Which operators carry a lower bound: two C–C π bonds and one C–C σ bond of triacetylene with its C4–C5 bond stretched to 2.90 Å

Triacetylene (C₆H₂, SMILES C#CC#CC#C, with its heavy atoms numbered from the left), with its C4–C5 bond stretched from 1.35 to 2.90 Å. It lies along z. Bond lengths in Å: C3–C4 1.22. We keep 6 electrons in 6 atom-centred combinations of RHF/6-31G orbitals, and freeze the other 32. They are 1 = sp(C4→C5), 2 = sp(C5→C4), 3 = px(C3), 4 = px(C4), 5 = py(C3), 6 = py(C4).

Let a_p and b_p remove an up and a down electron from orbital p, and E_pq = a_p†a_q + b_p†b_q. Then H = Σ h_pq E_pq + ½ Σ (pq|rs) (E_pq E_rs − δ_qr E_ps) is defined by these rounded integrals, with h_pq = h_qp and (pq|rs) = (qp|rs) = (rs|pq). Any others are set to zero. That can drop small repulsion integrals. With that and the rounding, this H is only a model of the active space. Energies are in millihartree.
h11 = −2423, h22 = −1541, h33 = −2039, h44 = −2292, h55 = −2039, h66 = −2292, h12 = −28, h34 = −167, h56 = −167
(11|11) = 662, (11|22) = 272, (11|33) = 294, (11|44) = 552, (11|55) = 294, (11|66) = 552, (22|22) = 665, (22|33) = 145, (22|44) = 215, (22|55) = 145, (22|66) = 215, (33|33) = 637, (33|44) = 349, (33|55) = 570, (33|66) = 340, (44|44) = 619, (44|55) = 340, (44|66) = 555, (55|55) = 637, (55|66) = 349, (66|66) = 619
(12|12) = 5, (13|13) = 5, (14|14) = 65, (15|15) = 5, (16|16) = 65, (34|34) = 5, (35|35) = 34, (46|46) = 32, (56|56) = 5
(11|12) = −15, (11|34) = −16, (11|56) = −16, (22|12) = −16, (22|34) = −3, (22|56) = −3, (33|12) = −5, (33|34) = −10, (33|56) = −9, (44|12) = −15, (44|34) = −9, (44|56) = −9, (55|12) = −5, (55|34) = −9, (55|56) = −10, (66|12) = −15, (66|34) = −9, (66|56) = −9
(13|14) = −9, (15|16) = −9, (34|56) = 3, (35|46) = 5

E₀ is the lowest energy of this finite-basis H for 6 electrons with total spin 0. ⟨H⟩ is linear in the moments γ_pq = ⟨E_pq⟩ and Γ(pq|rs) = ⟨E_pq E_rs⟩ − δ_qr γ_ps, the spin-free one- and two-electron reduced density matrices (RDMs). As H is real, we can take the state to be real, with γ_pq = γ_qp and Γ(pq|rs) = Γ(rs|pq) = Γ(qp|sr). Minimizing ⟨H⟩ over all values of the moments that meet a chosen set of necessary conditions is a semidefinite program, and gives a lower bound (the variational 2-RDM method, or bootstrap).

Our operators are the excitations E_pq, the triplet excitations M_pq = √6 b_p†a_q, the singlet pairs S_pq = b_q a_p + b_p a_q, the triplet pairs T_pq = √6 a_q a_p, the hole pairs S† and T†, and c_p = √2 a_p and c†. The square roots only clear fractions. Averaging a state over all directions of its spin leaves γ and Γ unchanged, so we always do so, for trial states too. Then γ and Γ determine the averages of our operators' products. Normal ordering gives
⟨E_pq†E_rs⟩ = δ_pr γ_qs + Γ(qp|rs)
⟨M_pq†M_rs⟩ = 3δ_pr γ_qs − Γ(qp|rs) − 2Γ(qs|rp)
⟨S_pq†S_rs⟩ = Γ(pr|qs) + Γ(ps|qr)
⟨T_pq†T_rs⟩ = Γ(pr|qs) − Γ(ps|qr)
For holes, add 2δ_pq w_rs + 2δ_rs w_pq − δ_ps w_rq − δ_rq w_ps to each Γ(pq|rs), where w = δ − γ.

The N-representability conditions that we impose are:
- Sum rules, two for the number of electrons and one for the total spin: R = Σ γ_pp − 6, R_pq = Σ_r Γ(pq|rr) − 5γ_pq and V_pq = Σ_r Γ(pr|rq) + γ_pq are zero.
- Box bounds: 0 ≤ γ_pp ≤ 2, 0 ≤ Γ(pp|qq) ≤ 4, and any other γ is within ±1 and Γ within ±2.
- ⟨A†A⟩ ≥ 0 for each single operator A above.
- The square O†O has ⟨O†O⟩ ≥ 0 for every real combination O of the operators in a chosen basis, so that their moment matrix ⟨A†B⟩ is positive semidefinite. It has a block for each type of operator, and the constant 1 counts as type E. Complete blocks give the P (S, T), Q (S†, T†) and G (E, M) conditions.

This H is small enough to diagonalize, so we do that first. To make a trial state, we take the main kets of the exact lowest state, and optimize and round their amplitudes. This trial state, which we don't normalize, gives an upper bound. In its kets, pq creates the singlet pair a_p†b_q† + a_q†b_p†, and pp creates a_p†b_p†.
ψ = 50|12 34 56⟩ + 42|12 33 56⟩ + 42|12 33 66⟩ + 42|12 34 55⟩ + 42|12 44 55⟩ + 41|12 34 66⟩ + 41|12 44 56⟩ + 21|12 33 55⟩ + 20|11 34 56⟩ + 19|12 44 66⟩ + 19|22 34 56⟩ + 17|11 33 56⟩ + 17|11 34 55⟩ + 16|11 33 66⟩ + 16|11 44 55⟩ + 16|22 34 66⟩ + 16|22 44 56⟩ + 15|22 33 66⟩ + 15|22 44 55⟩ + 13|11 34 66⟩ + 13|11 44 56⟩ + 12|22 33 56⟩ + 12|22 34 55⟩ + 10|11 33 55⟩ + 10|22 44 66⟩ + 7|13 26 45⟩ + 7|15 24 36⟩ + 6|11 44 66⟩ + 5|14 23 55⟩ + 5|14 23 66⟩ + 5|16 25 33⟩ + 5|16 25 44⟩ + 5|22 33 55⟩
Its energy is U ≈ −8214.409, and its correlation energy, counted from the determinant of its most occupied natural orbitals, is 166. The orbitals hold 1.01, 0.99, 1.01, 0.99, 1.01 and 0.99 electrons. By the gap we mean U minus the lower bound, and by a gain or loss a rise or fall of the lower bound. We also use E₀ to judge our progress and decide when to stop.

We start with all 157 operators in the basis. The bound is then −8227.50, and the gap is 13.09. Adding the T1 and T2 conditions as well, ⟨O†O + OO†⟩ ≥ 0 for every cubic O, would leave 2.421. The question is which of our operators the bound needs, if we let the gap grow to a limit of about 38. Choices are made before rounding, and ties or very near ties are broken arbitrarily. Gains, losses and computed bounds follow from the rounded gaps, so a very small gain or loss shows as zero. Moments, matrix entries, weights and other diagnostics are each rounded from unrounded values, so they can disagree in the last digits, or show as zero when small. Numbers are computed in floating point unless they are called proved. Proved bounds are rounded outwards, and the windows between them come from the printed numbers, as do percentages. By the minimizer we mean the optimal moments, taken near their analytic centre if they aren't unique.

Leaving aside the smallest blocks:
block | operators | gap without it | gap with no other block
E | 37 | 402 | 109.7
M | 36 | 21.18 | 573
S | 21 | 17.94 | 858
S† | 21 | 17.50 | 918
T | 15 | 13.99 | 1486
T† | 15 | 13.35 | 1518

The dual solution is a certificate: it writes ⟨H⟩ as the bound plus nonnegative terms, such as weighted squares. A term's slack is its value in ψ, so the slacks add up to the gap and show where the bound, or ψ, falls short. In a tight certificate, an operator's square can therefore have a large weight only if the operator nearly annihilates ψ. A certificate's split into squares isn't unique, so squares that we quote in different places can come from different splits.

These are some of the certificate's main squares:
weight | operator | slack
307 | E33 + 0.82 E55 − 0.3 E34 − 1.96 + … | 1.6
176 | E22 − 0.32 E66 − 0.32 E44 − 0.5 + … | 0.5
100 | E55 − 0.42 E56 + 0.38 E65 − 1.05 + … | 0.4
50 | E53 − 0.46 E46 + 0.39 E64 − 0.37 E54 + … | 0.3
50 | E35 − 0.51 E64 + 0.45 E46 − 0.35 E36 + … | 0.3
17 | E46 + E64 − 0.53 E45 − 0.53 E63 + … | 0.2
15 | M44 + 0.98 M66 + 0.73 M34 + 0.7 M56 + … | 0.5
8.9 | S56 + 0.9 S34 − 0.82 S11 − 0.8 S66 + … | 0.3
To see why E22 and E66 go together, note that E22|12 34 56⟩ = E66|12 34 56⟩. So this ket of ψ is annihilated by E22 − E66. Its square averages to 0.47 in ψ, against 1.1 for E22 alone.
The operator E55 − E56 takes an electron from the antibonding combination of py(C3) and py(C4), φ5 − φ6 (where φ_p is orbital p), which holds only 0.07 electrons. So its square averages to only 0.18 in ψ, against 1.4 for E55 alone.
The operator E53 − E54 takes an electron from the antibonding combination of px(C3) and px(C4), φ3 − φ4, which holds only 0.07 electrons. So its square averages to only 0.076 in ψ, against 0.48 for E53 alone.

We first remove the whole of blocks T†, c and c†, which leaves a gap of 13.35. We then try removing each operator in turn, and drop E11, M13, M14, M15, M16, M23, M24, M25, M26, M31, M32, M33, M41, M42, M51, M52, M55, M61, M62, S23, S25, S35, S36, S45, S46, S35†, S36†, S45†, S46†, T13, T14, T15, T16, T23, T24, T25, T26, T35, T36, T45 and T46, which add little. That leaves a gap of 13.35. From here we remove one operator at a time. Removing an operator is like adding an infinite ε to its diagonal entry in the moment matrix. As ε grows, the bound falls at the rate Z, the operator's diagonal entry in the certificate's Gram matrix. But Z shrinks as other operators take over, at first over the range r = −Z/(dZ/dε). So Zr is a rough guide to the loss. It is usually too low, and far too low if the others can't take over fully. One extra solve gives Z and r for every operator, from the interior-point solver's Hessian on the central path at a barrier weight of gap/200. The first time, we try every removal by solving again. After that we try the four with the least Zr, five at random, and those that lost least when last tried. We take the one that loses least, and the tables show it with a random sample of the others that we tried.

Next we remove these, with the gap after each: S13† → 13.41; S14† → 13.41; S23† → 13.41; S24† → 13.41; S15† → 13.42; S16† → 13.42; S25† → 13.42; S26† → 13.42; M35 → 13.48; M45 → 13.49; M36 → 13.50; M46 → 13.51; M11 → 13.61; S24 → 13.73; S26 → 13.82.

With 74 operators left, the gap is 13.82. We try 10 removals, and show 5.
operator | Z | r | Zr | loss
E32 | 3.7 | 0.041 | 0.15 | 0.17
E34 | 34 | 0.44 | 15 | 34.5
E42 | 1.0 | 0.12 | 0.12 | 0.17
E55 | 283 | 0.22 | 62 | 358
M21 | 1.1 | 0.11 | 0.12 | 0.33
We remove E32, which moves an electron from sp(C5→C4) to px(C3).
The new minimizer has Γ(14|41) = −0.66 (−0.60 in ψ; coefficient 65 in ⟨H⟩, counting every term with this moment). For A = E14, B = E13, C = E23 and D = E32,
⟨A†A⟩ = γ44 + Γ(14|41) = 0.3212
⟨A†B⟩ = γ34 + Γ(13|41) = 0.4429, ⟨B†B⟩ = γ33 + Γ(13|31) = 0.6583
⟨A†C⟩ = Γ(14|32) = −0.2848, ⟨B†C⟩ = Γ(13|32) = −0.3275, ⟨C†C⟩ = γ33 + Γ(23|32) = 0.350
⟨A†D⟩ = Γ(14|23) = 0.0301, ⟨B†D⟩ = Γ(13|23) = −0.024, ⟨C†D⟩ = Γ(23|23) = −0.005, ⟨D†D⟩ = γ22 + Γ(23|32) = 0.34
So O = A − 0.5B + 0.3C − 0.12D has ⟨O†O⟩ = −0.0031, against 0.051 in ψ.

Next we remove these, with the gap after each: E52 → 14.06; E62 → 14.27; E42 → 14.40; S13 → 14.60; S14 → 14.60; S16 → 14.81; S15 → 14.81; M12 → 15.04.

With 65 operators left, the gap is 15.04. We try 15 removals, and show 6.
operator | Z | r | Zr | loss
E13 | 12 | 0.38 | 4.6 | 6.38
E23 | 16 | 0.17 | 2.7 | 2.48
M64 | 1.6 | 0.13 | 0.21 | 0.36
S22 | 42 | 0.029 | 1.2 | 1.92
S33 | 5.3 | 0.086 | 0.46 | 0.79
S44† | 4.3 | 0.12 | 0.52 | 0.93
We remove M64, which moves an electron from px(C4) to py(C4) and flips its spin.
The new minimizer has Γ(34|56) = 0.61 (0.73 in ψ; coefficient 6 in ⟨H⟩). For A = M54, B = M63, C = M64 and D = M53,
⟨A†A⟩ = 3γ44 − 2Γ(44|55) − Γ(45|54) = 1.23
⟨A†B⟩ = −2Γ(34|56) − Γ(36|54) = −0.88, ⟨B†B⟩ = 3γ33 − 2Γ(33|66) − Γ(36|63) = 1.29
⟨A†C⟩ = −2Γ(44|56) − Γ(45|64) = −1.33, ⟨B†C⟩ = 3γ34 − 2Γ(34|66) − Γ(36|64) = 1.41, ⟨C†C⟩ = 3γ44 − 2Γ(44|66) − Γ(46|64) = 1.72
⟨A†D⟩ = 3γ34 − 2Γ(34|55) − Γ(35|54) = 1.35, ⟨B†D⟩ = −2Γ(33|56) − Γ(35|63) = −1.37, ⟨C†D⟩ = −2Γ(34|65) − Γ(35|64) = −1.52, ⟨D†D⟩ = 3γ33 − 2Γ(33|55) − Γ(35|53) = 1.72
So O = A − B + 0.9C − 0.7D has ⟨O†O⟩ = −0.31, against 0.034 in ψ.

With 64 operators left, the gap is 15.40. We try 13 removals, and show 6.
operator | Z | r | Zr | loss
E23 | 16 | 0.17 | 2.7 | 2.57
E54 | 16 | 0.39 | 6.2 | 8.09
M53 | 5.4 | 0.20 | 1.1 | 0.59
M65 | 8.1 | 0.22 | 1.8 | 4.84
S12 | 9.3 | 0.33 | 3.1 | 4.18
T12 | 1.7 | 0.17 | 0.29 | 0.85
We remove M53, which moves an electron from px(C3) to py(C3) and flips its spin.
The new minimizer has Γ(34|56) = 0.53 (0.73 in ψ; coefficient 6 in ⟨H⟩). For A = M53, B = M54 and C = M63,
⟨A†A⟩ = 3γ33 − 2Γ(33|55) − Γ(35|53) = 1.74
⟨A†B⟩ = 3γ34 − 2Γ(34|55) − Γ(35|54) = 1.35, ⟨B†B⟩ = 3γ44 − 2Γ(44|55) − Γ(45|54) = 1.22
⟨A†C⟩ = −2Γ(33|56) − Γ(35|63) = −1.39, ⟨B†C⟩ = −2Γ(34|56) − Γ(36|54) = −0.72, ⟨C†C⟩ = 3γ33 − 2Γ(33|66) − Γ(36|63) = 1.27
So O = A − 0.7B + 0.7C has ⟨O†O⟩ = −0.17, against 0.10 in ψ.

Next we remove these, with the gap after each: M54 → 15.99; M63 → 15.99.

With 61 operators left, the gap is 15.99. We try 10 removals, and show 5.
operator | Z | r | Zr | loss
E31 | 4.1 | 0.19 | 0.78 | 0.92
E61 | 11 | 0.12 | 1.3 | 1.34
S56 | 12 | 0.18 | 2.2 | 3.32
S56† | 6.0 | 0.086 | 0.52 | 0.76
T12 | 1.8 | 0.16 | 0.29 | 0.86
We remove S56†, which puts a singlet pair into py(C3) and py(C4).
The new minimizer has Γ(15|15) = −0.04 (0.00 in ψ; coefficient 5 in ⟨H⟩) and γ11 = 1.027 (1.007 in ψ). For A = S11†, B = S55†, C = S22† and D = S56†,
⟨A†A⟩ = 4 − 4γ11 + 2Γ(11|11) = 0.22
⟨A†B⟩ = 2Γ(15|15) = −0.082, ⟨B†B⟩ = 4 − 4γ55 + 2Γ(55|55) = 0.70
⟨A†C⟩ = 2Γ(12|12) = 0.23, ⟨B†C⟩ = 2Γ(25|25) = 0.00, ⟨C†C⟩ = 4 − 4γ22 + 2Γ(22|22) = 0.25
⟨A†D⟩ = 2Γ(15|16) = −0.05, ⟨B†D⟩ = −2γ56 + 2Γ(55|56) = −0.91, ⟨C†D⟩ = 2Γ(25|26) = 0.06, ⟨D†D⟩ = 2 − γ55 − γ66 + Γ(55|66) + Γ(56|65) = 1.26
So O = A + B − 0.8C + 0.7D has ⟨O†O⟩ = −0.25, against 0.052 in ψ.

Next we remove S55†, which leaves a gap of 17.35.

With 59 operators left, the gap is 17.35. We try 9 removals.
operator | Z | r | Zr | loss
E14 | 46 | 0.39 | 18 | 7.62
E31 | 3.6 | 0.21 | 0.76 | 0.61
E33 | 288 | 0.31 | 89 | 412
E54 | 17 | 0.46 | 7.8 | 7.95
M21 | 1.6 | 0.18 | 0.29 | 2.46
S33† | 3.8 | 0.091 | 0.35 | 0.34
S44† | 4.1 | 0.094 | 0.39 | 0.40
S66† | 0.70 | 0.68 | 0.48 | 0.87
T12 | 1.5 | 0.12 | 0.18 | 0.50
We remove S33†, which puts a singlet pair into px(C3).
The new minimizer has Γ(23|23) = −0.05 (0.00 in ψ; coefficient 0 in ⟨H⟩) and Γ(13|23) = −0.06 (0.00 in ψ; coefficient 0 in ⟨H⟩). For A = S22†, B = S33†, C = S34† and D = S12†,
⟨A†A⟩ = 4 − 4γ22 + 2Γ(22|22) = 0.26
⟨A†B⟩ = 2Γ(23|23) = −0.092, ⟨B†B⟩ = 4 − 4γ33 + 2Γ(33|33) = 0.70
⟨A†C⟩ = 2Γ(23|24) = −0.02, ⟨B†C⟩ = −2γ34 + 2Γ(33|34) = −0.92, ⟨C†C⟩ = 2 − γ33 − γ44 + Γ(33|44) + Γ(34|43) = 1.27
⟨A†D⟩ = −2γ12 + 2Γ(12|22) = −0.66, ⟨B†D⟩ = 2Γ(13|23) = −0.12, ⟨C†D⟩ = Γ(13|24) + Γ(14|23) = 0.12, ⟨D†D⟩ = 2 − γ11 − γ22 + Γ(11|22) + Γ(12|21) = 1.74
So O = A + 0.8B + 0.5C + 0.4D has ⟨O†O⟩ = −0.16, against 0.039 in ψ.

With 58 operators left, the gap is 17.69. We try 10 removals, and show 6.
operator | Z | r | Zr | loss
E22 | 158 | 0.0073 | 1.2 | 264.9
E24 | 8.1 | 0.28 | 2.3 | 2.84
E31 | 3.2 | 0.22 | 0.70 | 0.41
E56 | 31 | 0.49 | 15 | 38.0
S44† | 2.7 | 0.058 | 0.16 | 0.28
T12 | 1.1 | 0.13 | 0.14 | 0.33
We remove S44†, which puts a singlet pair into px(C4).
The new minimizer has Γ(14|14) = −0.04 (0.00 in ψ; coefficient 65 in ⟨H⟩) and Γ(13|14) = −0.029 (0.000 in ψ; coefficient −18 in ⟨H⟩). For A = S11†, B = S44†, C = S22† and D = S34†,
⟨A†A⟩ = 4 − 4γ11 + 2Γ(11|11) = 0.23
⟨A†B⟩ = 2Γ(14|14) = −0.071, ⟨B†B⟩ = 4 − 4γ44 + 2Γ(44|44) = 0.73
⟨A†C⟩ = 2Γ(12|12) = 0.233, ⟨B†C⟩ = 2Γ(24|24) = 0.005, ⟨C†C⟩ = 4 − 4γ22 + 2Γ(22|22) = 0.26
⟨A†D⟩ = 2Γ(13|14) = −0.059, ⟨B†D⟩ = −2γ34 + 2Γ(34|44) = −0.93, ⟨C†D⟩ = 2Γ(23|24) = 0.01, ⟨D†D⟩ = 2 − γ33 − γ44 + Γ(33|44) + Γ(34|43) = 1.26
So O = A + 0.9B − 0.8C + 0.7D has ⟨O†O⟩ = −0.17, against 0.043 in ψ.

Next we remove T12, which leaves a gap of 18.20.

With 56 operators left, the gap is 18.20. We try 10 removals, and show 5.
operator | Z | r | Zr | loss
E41 | 11 | 0.32 | 3.5 | 5.98
E65 | 35 | 0.64 | 22 | 48.4
M21 | 1.3 | 0.22 | 0.29 | 2.35
S34† | 0.22 | 2.3 | 0.51 | 1.06
T34 | 13 | 0.040 | 0.52 | 0.36
We remove T34, which takes a triplet pair from px(C3) and px(C4).
The new minimizer has Γ(36|45) = 0.075 (0.00 in ψ; coefficient 0 in ⟨H⟩), Γ(33|44) = 0.634, Γ(34|43) = 0.628, Γ(35|46) = 0.047, Γ(55|66) = 0.633 and Γ(56|65) = 0.619. For O = T34 + 0.9 T56,
⟨O†O⟩ = [Γ(33|44) − Γ(34|43)] + 0.81[Γ(55|66) − Γ(56|65)] + 1.8[Γ(35|46) − Γ(36|45)] = 0.006 + 0.011 − 0.050 = −0.033, against 0.041 in ψ.

Next we remove T56, which leaves a gap of 18.56.

With 54 operators left, the gap is 18.56. We try 10 removals, and show 7.
operator | Z | r | Zr | loss
E33 | 290 | 0.64 | 186 | 452
E43 | 33 | 0.63 | 21 | 48.0
M22 | 0.77 | 1.0 | 0.77 | 1.68
M44 | 18 | 0.38 | 6.8 | 8.79
S55 | 6.0 | 0.12 | 0.72 | 1.37
S34† | 0.23 | 2.3 | 0.53 | 1.26
S66† | 0.67 | 0.66 | 0.44 | 0.80
We remove S66†, which puts a singlet pair into py(C4).
The new minimizer has γ11 = 1.043 (1.01 in ψ), Γ(16|16) = −0.100 (0.00 in ψ; coefficient 65 in ⟨H⟩), γ22 = 0.994, γ66 = 0.98, Γ(11|11) = 0.189, Γ(12|12) = 0.114, Γ(22|22) = 0.115, Γ(26|26) = 0.032 and Γ(66|66) = 0.35. For O = S11† − 0.8 S22† + 0.3 S66†,
⟨O†O⟩ = [4 − 4γ11 + 2Γ(11|11)] + 0.64[4 − 4γ22 + 2Γ(22|22)] + 0.09[4 − 4γ66 + 2Γ(66|66)] − 3.2Γ(12|12) + 1.2Γ(16|16) − 0.96Γ(26|26) = 0.206 + 0.163 + 0.070 − 0.365 − 0.120 − 0.031 = −0.077, against 0.081 in ψ.

With 53 operators left, the gap is 19.36. We try 10 removals, and show 7.
operator | Z | r | Zr | loss
E12 | 4.5 | 0.17 | 0.77 | 14.7
E15 | 15 | 0.34 | 5.1 | 7.81
E33 | 291 | 0.62 | 180 | 456
M21 | 1.0 | 0.30 | 0.30 | 1.97
S33 | 5.5 | 0.13 | 0.72 | 2.55
S55 | 6.6 | 0.14 | 0.92 | 2.47
S34† | 0.21 | 2.1 | 0.44 | 0.99
We remove S34†, which puts a singlet pair into px(C3) and px(C4).
The new minimizer has Γ(23|24) = 0.10 (0.00 in ψ; coefficient 0 in ⟨H⟩) and Γ(13|24) = 0.24 (0.00 in ψ; coefficient 0 in ⟨H⟩). For A = S22†, B = S12† and C = S34†,
⟨A†A⟩ = 4 − 4γ22 + 2Γ(22|22) = 0.25
⟨A†B⟩ = −2γ12 + 2Γ(12|22) = −0.65, ⟨B†B⟩ = 2 − γ11 − γ22 + Γ(11|22) + Γ(12|21) = 1.65
⟨A†C⟩ = 2Γ(23|24) = 0.21, ⟨B†C⟩ = Γ(13|24) + Γ(14|23) = 0.38, ⟨C†C⟩ = 2 − γ33 − γ44 + Γ(33|44) + Γ(34|43) = 1.26
So O = A + 0.4B − 0.3C has ⟨O†O⟩ = −0.11, against 0.12 in ψ.

Next we remove S22†, which leaves a gap of 20.83.

With 51 operators left, the gap is 20.83. We try 12 removals, and show 6.
operator | Z | r | Zr | loss
E14 | 48 | 0.35 | 17 | 11.4
E51 | 4.4 | 0.46 | 2.0 | 3.94
M21 | 0.84 | 0.26 | 0.22 | 1.54
M43 | 12 | 0.31 | 3.7 | 5.83
S22 | 13 | 0.16 | 2.1 | 21.7
S33 | 5.6 | 0.12 | 0.67 | 2.86
We remove M21, which moves an electron from sp(C4→C5) to sp(C5→C4) and flips its spin.

With 50 operators left, the gap is 22.37. We try 12 removals, and show 7.
operator | Z | r | Zr | loss
E15 | 16 | 0.30 | 4.8 | 8.0
E25 | 15 | 0.18 | 2.7 | 1.67
E26 | 8.6 | 0.21 | 1.8 | 1.67
E64 | 47 | 0.12 | 5.6 | 3.05
M34 | 6.6 | 0.54 | 3.6 | 5.44
S33 | 6.5 | 0.15 | 1.0 | 3.40
S66 | 11 | 0.15 | 1.7 | 3.72
We remove E25, which moves an electron from py(C3) to sp(C5→C4).

Next we remove E26, which leaves a gap of 24.04.

With 48 operators left, the gap is 24.04. We try 11 removals, and show 7.
operator | Z | r | Zr | loss
E23 | 14 | 0.16 | 2.2 | 0.94
E24 | 9.4 | 0.19 | 1.8 | 0.94
E46 | 46 | 0.10 | 4.6 | 2.57
S33 | 8.8 | 0.19 | 1.7 | 3.39
S44 | 10 | 0.14 | 1.4 | 3.34
S55 | 5.3 | 0.23 | 1.2 | 3.67
S11† | 18 | 0.34 | 6.1 | 2.41
We remove E23, which moves an electron from px(C3) to sp(C5→C4).

Next we remove E24, which leaves a gap of 24.98.

With 46 operators left, the gap is 24.98. We try 12 removals, and show 8.
operator | Z | r | Zr | loss
E31 | 5.1 | 0.88 | 4.5 | 6.9
E35 | 46 | 0.24 | 11 | 12.0
E65 | 37 | 0.74 | 27 | 52.3
M22 | 2.1 | 2.5 | 5.3 | 8.7
S44 | 12 | 0.17 | 2.0 | 4.80
S55 | 6.3 | 0.24 | 1.5 | 3.59
S66 | 12 | 0.17 | 2.0 | 4.80
S11† | 18 | 0.37 | 6.7 | 3.01
We remove S11†, which puts a singlet pair into sp(C4→C5).

Next we remove these, with the gap after each: S12† → 27.99; E46 → 31.0.

With 43 operators left, the gap is 31.0. We try 14 removals, and show 9.
operator | Z | r | Zr | loss
E33 | 322 | 1.1 | 354 | 472
E36 | 7.8 | 0.43 | 3.4 | 6.1
E61 | 11 | 0.42 | 4.6 | 6.2
E64 | 40 | 0.13 | 5.2 | 8.8
M56 | 8.8 | 0.73 | 6.4 | 10.3
M66 | 27 | 0.66 | 18 | 13.9
S44 | 12 | 0.21 | 2.5 | 66.8
S55 | 6.4 | 0.25 | 1.6 | 3.9
S66 | 17 | 0.17 | 2.9 | 68.4
We remove S55, which takes a singlet pair from py(C3).

With 42 operators left, the gap is 34.9. We try 13 removals, and show 8.
operator | Z | r | Zr | loss
E12 | 15 | 7.6 | 114 | 88.9
E15 | 8.4 | 1.0 | 8.4 | 13.0
E31 | 5.3 | 0.63 | 3.3 | 6.9
E34 | 37 | 0.66 | 24 | 42.4
E51 | 5.1 | 0.75 | 3.8 | 11.3
M43 | 13 | 0.50 | 6.5 | 9.0
S12 | 5.6 | 1.2 | 6.7 | 13.8
S33 | 5.5 | 0.25 | 1.4 | 2.9
We remove S33, which takes a singlet pair from px(C3). That makes M44 matter more: its loss rises from 11.4 to 18.7.

Every removal that we try now would take the gap past our limit, so we stop. A check of all the removals shows that the cheapest, of S34, would raise it to 42.7. We end with these 41 operators, for which the bound is −8252.2 and the gap is 37.8:
Block E: all but E11, E23, E24, E25, E26, E32, E42, E46, E52 and E62
Block M: M22, M34, M43, M44, M56, M65, M66
Block S: S11, S12, S22, S34, S44, S56, S66

Losses don't add. Two operators that can stand in for each other lose more together than the sum, and two that need each other lose less. We try a random 40 of the 556 pairs that share an orbital or a block. These are the three that lose most relative to the sum, the two that lose least, and three more at random:
A | B | without A | without B | without both
E14 | E51 | 8.8 | 12.3 | 15.3
E14 | E61 | 8.8 | 6.4 | 10.1
E14 | S34 | 8.8 | 4.9 | 26.6
E15 | S56 | 14.4 | 6.9 | 30.4
E16 | S11 | 8.6 | 38.0 | 177.7
E21 | S12 | 21.1 | 14.0 | 113.1
E41 | S11 | 8.6 | 38.0 | 166.4
E43 | S34 | 51.8 | 4.9 | 66.5

For a proof in whole numbers, we take the conditions that we chose, and leave out operators or split blocks wherever that loses little. We then search for whole numbers near their sum-of-squares certificate for 4⟨H⟩, by lattice reduction and simulated annealing, having found nothing good enough for 2⟨H⟩. Each Gram matrix Z below is given by its lower triangle. It is positive semidefinite, since in Gaussian elimination every pivot is positive, and so Σ Z_AB ⟨A†B⟩ ≥ 0.

1: 11866
E22: −2829 1490
E33: −3404 478 1374
E55: −3379 478 1146 1374
E44: −1056 129 226 170 389
E66: −942 132 170 217 101 335
E34: 457 −49 −311 −218 112 −29 161
E56: 480 −39 −203 −311 −30 81 21 149
E65: −729 87 231 343 72 −34 −2 −125 139
E43: −692 94 349 246 −45 37 −131 −18 27 133
E12: −435 290 50 45 13 7 −1 0 9 10 60
E21: 419 −246 −40 −35 −43 −37 −10 −9 0 1 −48 46
Pivots: 11866, 816, 261, 273, 122, 75, 0.25, 1.0, 0.76, 0.75, 0.55, 0.15

E14: 129
E41: 54 61
E13: −56 −8 32
E31: 8 34 10 26
Pivots: 129, 38, 1.5, 0.15

E16: 133
E61: 40 45
E15: −58 0 35
E51: 10 30 10 23
Pivots: 133, 33, 0.48, 0.14

E53: 200
E64: 92 156
E35: 68 23 124
E63: 57 −26 8 44
E54: −49 36 −23 −40 43
E45: 23 22 63 −7 0 37
E36: −8 8 −49 0 10 −24 24
Pivots: 200, 114, 100, 1.5, 0.61, 0.71, 0.43

M66: 116
M44: 17 111
M65: −93 −12 76
M43: −28 −84 22 68
M34: 8 65 −5 −47 40
M56: 58 26 −45 −27 14 34
M22: 30 27 −23 −23 16 19 13
Pivots: 116, 109, 1.4, 2.0, 0.34, 0.79, 0.04

S66: 98
S22: 0 77
S44: 32 0 71
S11: 45 29 38 43
S56: −58 0 −11 −23 36
S34: −4 0 −41 −18 −3 27
S12: 0 −39 0 −15 0 0 20
Pivots: 98, 77, 61, 2.4, 0.50, 0.49, 0.17

Single squares, with |O|² = O†O: 126|T56|² + 113|T34|² + 256|T12†|²
Sum rules: −3271 R + 1182 R11 − 60 R12 − 370 R22 − 6 R33 − 128 R34 + 1026 R44 − 6 R55 − 128 R56 + 1026 R66 + 56 V11 + 94 V22 − 94 V33 − 28 V34 + 14 V44 − 94 V55 − 16 V56 + 26 V66
Subtract the averages of all these from 4⟨H⟩. For example, these coefficients of 4⟨H⟩ split as follows:
γ12: −224 = −524 (E) + 300 (sum rules)
γ34: −1336 = −1444 (E) − 504 (M) + 612 (sum rules)
γ56: −1336 = −1402 (E) − 558 (M) + 624 (sum rules)
Γ(11|34): −128 = −128 (sum rules)
Γ(11|56): −128 = −128 (sum rules)
Γ(12|44): −120 = −60 (E) − 60 (sum rules)
Γ(14|41): 260 = 190 (E) + 70 (sum rules)
Γ(16|61): 260 = 178 (E) + 82 (sum rules)
The remainder is −33028 + Γ(22|22) + 3Γ(66|66), which by the box bounds is at least −33028.
So E₀ ≥ −33028/4. The computed bound was −8252.2, so this shorter proof gives up 4.8.

With the trial state, we have proved −8257.0 ≤ E₀ ≤ −8214.4, a window of 42.6, or 26% of ψ's correlation energy. Our earlier diagonalization gave E₀ ≈ −8216.0, so the lower bound is off by 41.0 and the upper by 1.6.